Glauber dynamics of the Ising model with mixed couplings in a field on the diamond chain

Every site of the diamond chain (each hub site has 4 slanted bonds; each side site has 2 slanted bonds and 1 vertical bond) has a spin + or −. A configuration's weight has a factor 2 per slanted bond with equal spins, 5/6 per vertical bond with equal spins and 5 per +. At rate 1 each site is redrawn given the rest. Bound the generator's least nonzero decay rate Δ, for all large periodic systems whose length is a multiple of 6 cells.

All bounds and ranges are rounded outwards (lower limits down, upper ones up). The percentage width comes from the printed bounds.

Dobrushin's bound. A one-site difference between two coupled copies heals at rate 1. It spreads to a neighbour no faster than its influence, the total variation by which it changes that neighbour's law. So Δ ≥ 1 − Σ influence. Throughout, outside neighbours are treated as independent, even if shared or adjacent, which only adds cases. A site's law, as one neighbour (the partner) changes, with one row for each value of its odds:
other neighbours | odds +:− without the partner | P(+) if the partner is +, − | influence
hub site, slanted bond:
slanted +++ | 40:1 | 80/81, 20/21 | 20/567
slanted ++− | 10:1 | 20/21, 5/6 | 5/42
slanted +−− | 5:2 | 5/6, 5/9 | 5/18
slanted −−− | 5:8 | 5/9, 5/21 | 20/63
side site, slanted bond:
slanted +, vertical + | 25:3 | 50/53, 25/31 | 225/1643
slanted +, vertical − | 12:1 | 24/25, 6/7 | 18/175
slanted −, vertical + | 25:12 | 25/31, 25/49 | 450/1519
slanted −, vertical − | 3:1 | 6/7, 3/5 | 9/35
side site, vertical bond:
slanted ++ | 20:1 | 50/53, 24/25 | 22/1325
slanted +− | 5:1 | 25/31, 6/7 | 11/217
slanted −− | 5:4 | 25/49, 3/5 | 22/245
With the largest influences rounded up, weighting hub and side sites 13:10 multiplies each term by the neighbour's weight over the site's, and 1 − max((40/13)·0.2963, (13/5)·20/63 + 1·22/245) gives Δ ≥ 0.0848.

Pairs. Minus the generator is a sum H of projectors hₓ = 1 − (conditional average over site x), which commute unless adjacent, so H² ≥ H + Σ{h,h′} over bonds. Also {h,h′} ≥ −c(th + h′/t) for any t > 0, with c the two sites' maximal correlation given the rest. The largest distinct values:
bond | their odds without each other | joint weights | c²
slanted | 5:2, 25:12 | [[125,30], [25,24]] | 2250²/(155·49·150·54) = 0.08229
slanted | 5:2, 3:1 | [[30,5], [6,4]] | 90²/(35·10·36·9) = 1/14
slanted | 5:8, 25:12 | [[125,30], [100,96]] | 9000²/(155·196·225·126) = 0.09405
slanted | 5:8, 3:1 | [[30,5], [24,16]] | 360²/(35·40·54·21) = 4/49
vertical | 20:1, 5:4 | [[50,48], [3,2]] | 44²/(98·5·53·50) = 484/324625
vertical | 5:1, 5:1 | [[25,6], [6,1]] | 11²/(31·7·31·7) = 121/47089
vertical | 5:1, 5:4 | [[25,24], [6,4]] | 44²/(49·10·31·28) = 242/53165
vertical | 5:4, 5:4 | [[25,24], [24,16]] | 176²/(49·40·49·40) = 484/60025
So c ≤ 0.3067 on slanted bonds and 22/245 on vertical bonds. Then weighting hub and side sites 31:23 multiplies each term by the neighbour's weight over the site's, and 1 − max((92/31)·0.3067, (62/23)·0.3067 + 1·22/245) gives Δ ≥ 0.0834.

The coefficient of h may depend on the other sites, which h leaves alone. An exact check shows {h,h′} + ah + a′h′ ≥ 0 with these a, listed by the site's odds without its partner, for partner +, −:
hub site, slanted bond: 40:1 → 0.15, −0.09; 10:1 → 0.22, −0.05; 5:2 → 0.34, 0.05; 5:8 → 0.42, 0.15
side site, slanted bond: 25:3 → 0.28, 0.07; 12:1 → 0.25, 0.04; 25:12 → 0.47, 0.27; 3:1 → 0.38, 0.2
side site, vertical bond: 20:1 → 0.02, 0.08; 5:1 → 0.04, 0.16; 5:4 → 0.04, 0.17
Over its bonds, a site's a add up, for example, to 4·0.15 = 0.6 amid slanted ++++ (hub); −0.09 + 3·0.22 = 0.57 amid slanted +++− (hub); −2·0.05 + 2·0.34 = 0.58 amid slanted ++−− (hub); 3·0.05 + 0.42 = 0.57 amid slanted +−−− (hub); 2·0.28 + 0.02 = 0.58 amid slanted ++, vertical + (side); 0.07 + 0.47 + 0.04 = 0.58 amid slanted +−, vertical + (side); 0.04 + 0.38 + 0.16 = 0.58 amid slanted +−, vertical − (side); 2·0.27 + 0.04 = 0.58 amid slanted −−, vertical + (side). The largest possible sum is 0.6, so Δ ≥ 0.4.

Clusters. A semidefinite program shares the products in H² among the bonds and the connected sets of k sites, so that each set's Σb{h,h′} + Σah is ≥ 0 for every boundary. Then Δ ≥ 1 − Σa, summed over the sets that contain a site.
k | shapes | boundary cases | Δ ≥ (each a constant) | Δ ≥ (each a depends on the neighbours) | unknowns in the latter | seconds
2 | 2 | 22 | 0.0865 | 0.439 | 22 | 0.03
3 | 3 | 81 | 0.268 | 0.629 | 76 | 0.1
4 | 3 | 148 | 0.385 | 0.699 | 114 | 1
5 | 5 | 364 | 0.525 | 0.746 | 189 | 18
Without the positive products of non-neighbours, k = 5 gives 0.622.

Upper bound. Δ ≤ ⟨H²⟩/⟨H⟩ for any test function. Take Σεₓuₓ, with u = 1, −1 on +, − and ε of one sign, of size 2:1 on hub and side sites. With dₓ = hₓuₓ, the ratio is 1 + 2Σ_bonds Re(ε*ε′)⟨dd′⟩/Σ_sites |ε|²⟨d²⟩. Each average lies between its extremes over all boundary conditions of a surrounding patch:
patch | ⟨d²⟩ hub | ⟨d²⟩ side | ⟨dd′⟩ slanted | ⟨dd′⟩ vertical | Δ ≤
6 sites (0.02 s) | 0.085 to 0.152 | 0.225 to 0.312 | −0.0267 to −0.0115 | 0.0045 to 0.011 | 0.869
10 sites (0.03 s) | 0.0868 to 0.0918 | 0.228 to 0.231 | −0.0134 to −0.0118 | 0.00475 to 0.00495 | 0.785
14 sites (0.05 s) | 0.087 to 0.0873 | 0.2282 to 0.2285 | −0.01195 to −0.01188 | 0.00476 to 0.00478 | 0.777
20 sites (0.8 s) | 0.087049 to 0.087054 | 0.228269 to 0.228273 | −0.011889 to −0.011887 | 0.004763 to 0.004765 | 0.776
Per cell, the last is 1 + (−16·0.011887 + 2·0.004765)/(4·0.087054 + 2·0.228273). So 0.746 ≤ Δ ≤ 0.776, a width of 3.9% of the upper bound.